Raising a 2-RDM bound without knowing the answer: 5 electrons in 5 orbitals of the radical C=CC[C]=[SiH2] with its C4–Si bond stretched to 3.10 Å

The radical C₄H₇Si (SMILES C=CC[C]=[SiH2], with its heavy atoms numbered from the left), with its C4–Si bond stretched from 1.77 to 3.10 Å. We keep 5 electrons in 5 localized ROHF/6-31G* orbitals of the doublet, and freeze the other 40. Filled in the mean field: 1 = sp(C4), 2 = p(Si). Half filled: 3 = p(C4). Empty: 4 = p′(C4), 5 = p′(Si).

H = Σ h_pq E_pq + ½ Σ (pq|rs)(E_pq E_rs − δ_qr E_ps), where E_pq = a_p†a_q + b_p†b_q, and a and b annihilate up and down electrons. Our bounds are for this finite model, defined by these rounded integrals, with h_pq = h_qp, (pq|rs) = (qp|rs) = (rs|pq) and all others zero. Repulsion integrals under 2 were replaced by their mean field. All energies are in millihartree.
h11 = −2029, h22 = −1089, h33 = −1674, h44 = −1679, h55 = −1223, h12 = 2, h13 = −9, h15 = 111, h23 = 1, h24 = −100, h35 = −56, h45 = 2
(11|11) = 604, (11|22) = 191, (11|33) = 498, (11|44) = 530, (11|55) = 268, (22|22) = 331, (22|33) = 171, (22|44) = 173, (22|55) = 309, (33|33) = 526, (33|44) = 496, (33|55) = 238, (44|44) = 584, (44|55) = 235, (55|55) = 379
(12|12) = 4, (13|13) = 84, (14|14) = 89, (15|15) = 31, (23|23) = 2, (24|24) = 14, (25|25) = 21, (34|34) = 28, (35|35) = 28, (45|45) = 6
(11|13) = 10, (11|15) = −86, (11|24) = 50, (11|35) = 58, (22|13) = −20, (22|15) = 20, (22|24) = −28, (22|35) = −29, (33|13) = 38, (33|15) = −58, (33|24) = 46, (33|35) = 70, (44|13) = 22, (44|15) = −74, (44|24) = 58, (44|35) = 68, (55|13) = −33, (55|15) = 15, (55|24) = −15, (55|35) = −29
(12|14) = 15, (12|23) = −2, (12|25) = 5, (12|45) = −3, (13|15) = 7, (13|24) = 5, (13|35) = 3, (14|34) = 11, (14|45) = −17, (15|24) = −14, (15|35) = −23, (23|25) = −5, (23|34) = 4, (23|45) = 2, (24|35) = 14, (25|45) = −3, (34|45) = 5

We want a good lower bound on the energy E of the lowest doublet, and will compare with a trial state only at the end. The variational 2-RDM (two-electron reduced density matrix) lower bound, or bootstrap, is a semidefinite program. Its unknowns are the one- and two-body moments (expectation values), and it minimizes ⟨H⟩ under conditions that the true state meets. The moments that it finds, the minimizer, need not be those of any state. They can be taken real, and averaged over spin rotations. For an open shell, averaging over rotations makes the program smaller but the bound weaker. We start with the sum rules ⟨N⟩ = 5, ⟨E_pq N⟩ = 5⟨E_pq⟩ and ⟨S²⟩ = ¾, and with ⟨O†O⟩ ≥ 0 for every O that removes two electrons (the P condition), adds two (Q) or moves one (G). At each step we try further conditions, going on to larger ones, up to a limit, if none gains much. We shortlist them by their results, and from that list keep the cheapest that gains at least two thirds as much as the best.

For orbital 1, say, α1 = a1†a1, β1 = b1†b1, α1′ = 1 − α1, n1 = E11, m1 = 2 − n1, q1 = n1 − 1, S1 is its spin, and s1 projects on single occupation. Numbers are computed in floating point unless they are called proved. Proved bounds are rounded outwards. Unproved energies and gains can be off by 1 in their last digit, as we round them so that they add up. Working uses the printed numbers, an expectation value given without working uses the unrounded moments, and a 0 may be a small number rounded.

Step 1. P, Q and G give −5051.675. We show a few of the moments, rounded, in units of 10⁻⁴.
moment | meaning | minimizer
n5 | electrons in p′(Si) | 5601
q3 | excess electrons in p(C4) | 2333
n4 | electrons in p′(C4) | 2308
m1n4 | holes in sp(C4) times electrons in p′(C4) | 1950
n4n5 | electrons in p′(C4) times electrons in p′(Si) | 1927
m1n5 | holes in sp(C4) times electrons in p′(Si) | 1347
S3·S5 | spin correlation of p(C4) and p′(Si) | −3178
S2·S3 | spin correlation of p(Si) and p(C4) | −1492
S2·S5 | spin correlation of p(Si) and p′(Si) | 1332
E53 | an electron from p(C4) to p′(Si) | −5362
E41² | a pair from sp(C4) to p′(C4) | −3347
E42E53 | electrons from p(Si) to p′(C4) and from p(C4) to p′(Si) | −2664

Erdahl's T1 condition is ⟨O†O + OO†⟩ ≥ 0 for any sum O of products of three annihilators. The three-body terms cancel. T2 is like T1, but for products of a creator followed by two annihilators. The negative eigenvalues of the whole T1 matrix, over spin orbitals, add up to −7612 in those units, with most weight on products of the orbitals 145 (12%), 124 (10%), 134 (10%) and 235 (9%). Those of T2 add up to −22406, led by 1†15 (6%), 5†25 (6%), 5†35 (5%) and 1†13 (5%).

To find the numbered tests, we scan thousands of simple inequalities at the minimizer, and pick a few that it breaks, favouring short ones with a large estimated gain.

(1) This tests the amplitude for moving an electron from p(C4) to p′(Si) with the T2 operators u = b1†a1a5 and v = b1†a1a3, writing (u,v) for ⟨u†v + vu†⟩.
(u,u) = ⟨α1β1′α5 + α1′β1α5′⟩ = ⟨α1′ − α1′β1′ − α1′α5 + β1′α5⟩ = 557 − 442 − 462 + 211 = −136, which is already impossible
(v,v) = ⟨α1β1′α3 + α1′β1α3′⟩ = ⟨α1′ − α1′β1′ − α1′α3 + β1′α3⟩ = 557 − 442 − 270 + 327 = 172
(u,v) = ⟨−a5†a3α1′ + a5†a3β1′⟩ = −(−68) + 81 = 149
For O = 3u − v, (O,O) = 9(−136) + 172 − 6(149) = −1946, which is impossible.

(2) X = β1′ + α5 − α1′ takes integer values, so X(X − 1) ≥ 0.
⟨½X(X − 1)⟩ = ⟨α1′ − α1′β1′ − α1′α5 + β1′α5⟩ = 557 − 442 − 462 + 211 = −136, which is impossible.

(3) W = 3 S1·S5 + S1·S2 vanishes unless sp(C4) has an unpaired electron. If only orbital 5 has one too, W ≥ −9/4, and if only 2 has, W ≥ −¾. If both have, W is 1 in the quartet and −1 ± ½√7 in the doublets. So, rounding down, W ≥ −(19/8) s1.
⟨(19/8) s1 + 3 S1·S5 + S1·S2⟩ = (19/8)(230) + 3(−376) + (−361) ≈ −943, which is impossible.

Braces limit O to some orbitals. Three sets in braces give the orbitals for each of O's three factors. Doublet or quartet limits O to that spin. We can ask that a few orbitals have a positive reduced density matrix, with only the electron numbers and spins that the other orbitals can complete. Its higher moments are new unknowns, shared with any other condition on those orbitals.
A condition's cost is its number of Lagrange multipliers: one for an equation or inequality, and r(r + 1)/2 for each spin block with r rows, which makes 1000 for P, Q and G. Its least eigenvalue is that of its matrix at the current minimizer, in the moments' units, with a row for each distinct product of operators. Its gain is the rise in the bound when we add it and solve again. A density matrix has a row for each allowed state. Higher moments are chosen to make the least eigenvalue as large as possible, even where kept conditions share them.
To search for good orbitals for a type of condition, we estimate the gains of many choices, solve with up to three of the most promising, and list the best. Other candidates may just take the orbitals of a numbered test. In all we solve with 14 conditions, and list 9.
condition | cost | least eigenvalue | gain
(3) alone | 1 | – | 1.811
(1) alone | 1 | – | 1.912
T2 on {1}†{1}{3,5} | 13 | −196 | 2.197
density matrix of {1,3} | 15 | −85 | 1.635
density matrix of {1,5} | 15 | −38 | 1.419
doublet T1 on {1}{4}{1,3,5} | 15 | −283 | 2.090
T1 on {1}{4}{1,3,5} | 18 | −283 | 2.090
(2) for every choice of orbitals | 20 | – | 1.363
T2 on {1,5} | 39 | −153 | 1.377
We keep (1) alone, and the bound rises to −5049.763.

Step 2. From here on we mostly pick moments that have changed a lot, or that a test below depends on.
moment | meaning | last minimizer | minimizer
n4 | electrons in p′(C4) | 2308 | 2125
s2 | p(Si) singly occupied | 9056 | 9178
S1·S5 | spin correlation of sp(C4) and p′(Si) | −376 | −220
S2·S3 | spin correlation of p(Si) and p(C4) | −1492 | −1760
E53 | an electron from p(C4) to p′(Si) | −5362 | −5442

The negative eigenvalues of T1 add up to −6566, led by 134 (10%), 124 (9%), 145 (9%) and 235 (9%). Those of T2 add up to −20466, led by 5†25 (6%), 5†35 (5%), 3†15 (5%) and 1†15 (4%).

(4) An orbital that is empty or doubly occupied acts as a spin ½ (Anderson's pseudospin), which adding a pair flips. W = ¼[(n1 − 1)(n2 − 1) + (E12² + E21²)] is a product of the pseudospins of sp(C4) and p(Si). It is ¼ or −¾ if neither is singly occupied, and otherwise 0. So W ≤ ¼(1 − s2).
⟨¼(1 − s2) − W⟩ = ⟨¼ − ¼ q2 − ¼ s2 + ¼ m1q2 − ½ E21²⟩ = 2500 − ¼(777) − ¼(9178) + ¼(−377) − ½(59) = −112.5, which is impossible.

(5) The spin of p(C4) can couple to p′(C4) only while that holds one electron, and S3·S4 is −¾ in a singlet and ¼ in a triplet. So S3·S4 ≤ ¼ s4.
⟨¼ s4 − S3·S4⟩ = ¼(1379) − 432 ≈ −87, which is impossible.

(6) X = α2 + β2 + α4 − 1 takes integer values, so X(X − 1) ≥ 0.
⟨½X(X − 1)⟩ = ⟨1 − α2 − β2 − α4 + α2β2 + α2α4 + β2α4⟩ = 10000 − 5388 − 5388 − 1063 + 799 + 93 + 737 = −210, which is impossible.

We solve with 18 conditions, and list 10.
condition | cost | least eigenvalue | gain
(4) alone | 1 | – | 0.383
(6) alone | 1 | – | 0.348
T2 on {1}†{1}{3,5} | 13 | −105 | 0.285
density matrix of {2,4} | 15 | −53 | 0.353
density matrix of {3,4} | 15 | −44 | 0.188
density matrix of {1,3} | 15 | −73 | 0.987
(5) for every choice of orbitals | 20 | – | 0.313
T2 on {1,3} | 39 | −151 | 0.490
quartet T2 on {1,3,5} | 45 | −115 | 1.038
doublet T1 on {1,3}{1,3}{3,4,5} | 55 | −327 | 2.529
The last addition has cut the gain of T2 on {1}†{1}{3,5} from 2.197 to 0.285. We keep doublet T1 on {1,3}{1,3}{3,4,5}, and the bound rises to −5047.234.

Step 3.
moment | meaning | last minimizer | minimizer
m1 | holes in sp(C4) | 1178 | 976
S1·S2 | spin correlation of sp(C4) and p(Si) | −428 | −396
S2·S3 | spin correlation of p(Si) and p(C4) | −1760 | −1476
S3·S4 | spin correlation of p(C4) and p′(C4) | 432 | 189
E42 | an electron from p(Si) to p′(C4) | 1155 | 1068

The negative eigenvalues of T1 add up to −5377, led by 145 (16%), 124 (9%), 235 (8%) and 134 (7%). Those of T2 add up to −14788, led by 5†25 (7%), 5†35 (6%), 2†14 (6%) and 1†12 (5%).

(7) The spin of p(Si) can couple to sp(C4) only while that holds one electron. So S1·S2 ≥ −¾ s1.
⟨¾ s1 + S1·S2⟩ = ¾(321) + (−396) ≈ −155, which is impossible.

We solve with 18 conditions, and list 8.
condition | cost | least eigenvalue | gain
(7) alone | 1 | – | 0.072
(7) for every choice of orbitals | 20 | – | 0.072
T2 on {1,2} | 39 | −105 | 0.082
quartet T2 on {1,3,5} | 45 | −48 | 0.502
T1 on {2}{2,5}{1,2,3,4} | 61 | −150 | 0.591
density matrix of {1,3,5} | 103 | −20 | 2.194
density matrices of all pairs | 150 | −26 | 0.226
doublet T1 on {1,4}{1,3,5}{3,4,5} | 171 | −181 | 0.966
We keep the density matrix of {1,3,5}, and the bound rises to −5045.040.

Step 4.
moment | meaning | last minimizer | minimizer
m1 | holes in sp(C4) | 976 | 874
S1·S2 | spin correlation of sp(C4) and p(Si) | −396 | −170
S2·S3 | spin correlation of p(Si) and p(C4) | −1476 | −1173
S3·S5 | spin correlation of p(C4) and p′(Si) | −3288 | −3556
E53 | an electron from p(C4) to p′(Si) | −5378 | −5481

The negative eigenvalues of T1 add up to −4777, led by 145 (16%), 235 (16%), 135 (7%) and 225 (6%). Those of T2 add up to −12006, led by 5†25 (10%), 5†35 (8%), 2†14 (5%) and 4†35 (3%).

(8) W = 3 S3·S5 − 5 S2·S5 vanishes unless p′(Si) has an unpaired electron. If only orbital 3 has one too, W ≥ −9/4, and if only 2 has, W ≥ −5/4. If both have, W is −½ in the quartet and −3 or 4 in the doublets. So W ≥ −3 s5.
⟨3 s5 + 3 S3·S5 − 5 S2·S5⟩ = 3(5403) + 3(−3556) − 5(1313) = −1024, which is impossible.

(9) This tests the amplitude for moving an electron from sp(C4) to p′(Si) with the T2 operators u = b1†a1a5, v = b1†a1a3 and w = b4†a1a4.
(u,u) = ⟨α1β1′α5 + α1′β1α5′⟩ = ⟨α1′ − α1′β1′ − α1′α5 + β1′α5⟩ = 437 − 259 − 323 + 181 = 36
(v,v) = ⟨α1β1′α3 + α1′β1α3′⟩ = ⟨α1′ − α1′β1′ − α1′α3 + β1′α3⟩ = 437 − 259 − 246 + 242 = 174
(w,w) = ⟨α1α4β4′ + α1′α4′β4⟩ = ⟨α4 − α1′α4 + α1′β4 − α4β4⟩ = 880 − 321 + 347 − 266 = 640
(u,v) = ⟨−a5†a3α1′ + a5†a3β1′⟩ = −(−87) + (−26) = 61
(u,w) = ⟨−a5†b4†b1a4⟩ = −185
(v,w) = ⟨−a3†b4†b1a4⟩ = 20
For O = 4u − v + w, (O,O) = 16(36) + 174 + 640 − 8(61) + 8(−185) − 2(20) = −618, which is impossible.

The stability condition is ⟨[O†, [H, O]]⟩ ≥ 0 for every combination O of the E_pq, which keeps N and S and so can't lower the energy.
We solve with 19 conditions, and list 10.
condition | cost | least eigenvalue | gain
(9) with any coefficients | 6 | −35 | 0.196
T2 on {1,2} | 39 | −40 | 0.042
quartet T2 on {2,3,5} | 45 | −141 | 0.298
(8) for every choice of orbitals | 60 | – | 0.269
density matrix of {2,3,5} | 103 | −30 | 1.948
(9) for every choice of orbitals | 120 | – | 0.176
doublet T1 on {1,4}{1,3,5}{3,4,5} | 171 | −97 | 0.493
T1 on {2,4}{3,5}{1,2,3,5} | 289 | −450 | 3.214
stability condition | 325 | – | 0.000
doublet T1 on {3,5}{1,2,3}{2,4,5} | 351 | −418 | 3.368
We keep T1 on {2,4}{3,5}{1,2,3,5}, and the bound rises to −5041.826.

Step 5.
moment | meaning | last minimizer | minimizer
S2·S3 | spin correlation of p(Si) and p(C4) | −1173 | −1693
S2·S4 | spin correlation of p(Si) and p′(C4) | −814 | −472
S4·S5 | spin correlation of p′(C4) and p′(Si) | −232 | −16
E53 | an electron from p(C4) to p′(Si) | −5481 | −5678
E23E54 | electrons from p(C4) to p(Si) and from p′(C4) to p′(Si) | −796 | −533

The negative eigenvalues of T1 add up to −1649, led by 135 (19%), 224 (11%), 144 (8%) and 124 (8%). Those of T2 add up to −6288, led by 5†25 (12%), 5†35 (10%), 3†35 (4%) and 5†34 (4%).

We solve with 14 conditions, and list 9.
condition | cost | least eigenvalue | gain
quartet T2 on {1,2,3,5} | 300 | −200 | 0.487
stability condition | 325 | – | 0.000
T2 on {2,3,5} | 423 | −142 | 0.321
doublet T1 on {1,4,5}{2,4,5}{2,3,4,5} | 496 | −134 | 0.938
T1 on {1,4,5}{2,4,5}{2,3,4,5} | 551 | −134 | 0.943
density matrix of {2,3,4,5} | 750 | −11 | 2.154
quartet T2 on {1,2,3,5}†{1,3,4,5}{2,3,4,5} | 820 | −249 | 0.730
all of T1 | 875 | −167 | 1.401
quartet T2 | 1275 | −265 | 1.062
We keep the density matrix of {2,3,4,5}, and the bound rises to −5039.672.

We stop here, at our limit of five steps.

How much is still missing? The bound has risen by 12.003, while the sum of T2's negative eigenvalues, in units of 10⁻³, has gone from −2241 to −119. But that sum can't see what T2 itself misses, so a small one doesn't mean a small gap. To know, we need an upper bound.
A configuration lists the number of electrons in each orbital. The upper bound comes from a trial state, here the lowest doublet eigenvector, at −5037.971. Its main configurations, with their weights rounded down, are 21101 58.8%, 21200 36.2%, 11201 1.3%, 01121 1.2%, 01220 0.54%, 11120 0.32%. So the gap was 13.704 and is now 1.701, with 88% of it closed.

T2′ extends T2 by letting each of its two squares add its own single annihilators, on any of the same orbitals, to O.
These five additions cost 1198. Leaving out each addition in turn would lose 0.000, 0.000, 1.557, 0.663 and 2.154. So doublet T1 on {1,3}{1,3}{3,4,5}, for one, could now be dropped. For comparison, P, Q and G would leave 4.133 with all of T1 at a cost of 875, or 0.904 with all of T2′ at a cost of 10455.

For the member of the multiplet with Sz = S, which S₊ annihilates, instead of the average over rotations, P, Q and G alone would cost 2795 and leave an energy gap of 6.514.

For the conditions that we kept, the Lagrange multipliers write H as a constant plus terms with nonnegative expectation values (a sum-of-squares certificate, too long to print). Rounding them and the trial state, checking in exact arithmetic and rounding the result outwards proves −5039.673 ≤ E ≤ −5037.970.
Evaluating the certificate in the trial state shows where the remaining gap is, rounded so as to add up: 0.063 in P, 0.229 in Q, 0.683 in G, 0.137 in the density matrix of {1,3,5}, 0.247 in T1 on {2,4}{3,5}{1,2,3,5} and 0.342 in the density matrix of {2,3,4,5}. The other conditions have under 0.001 each.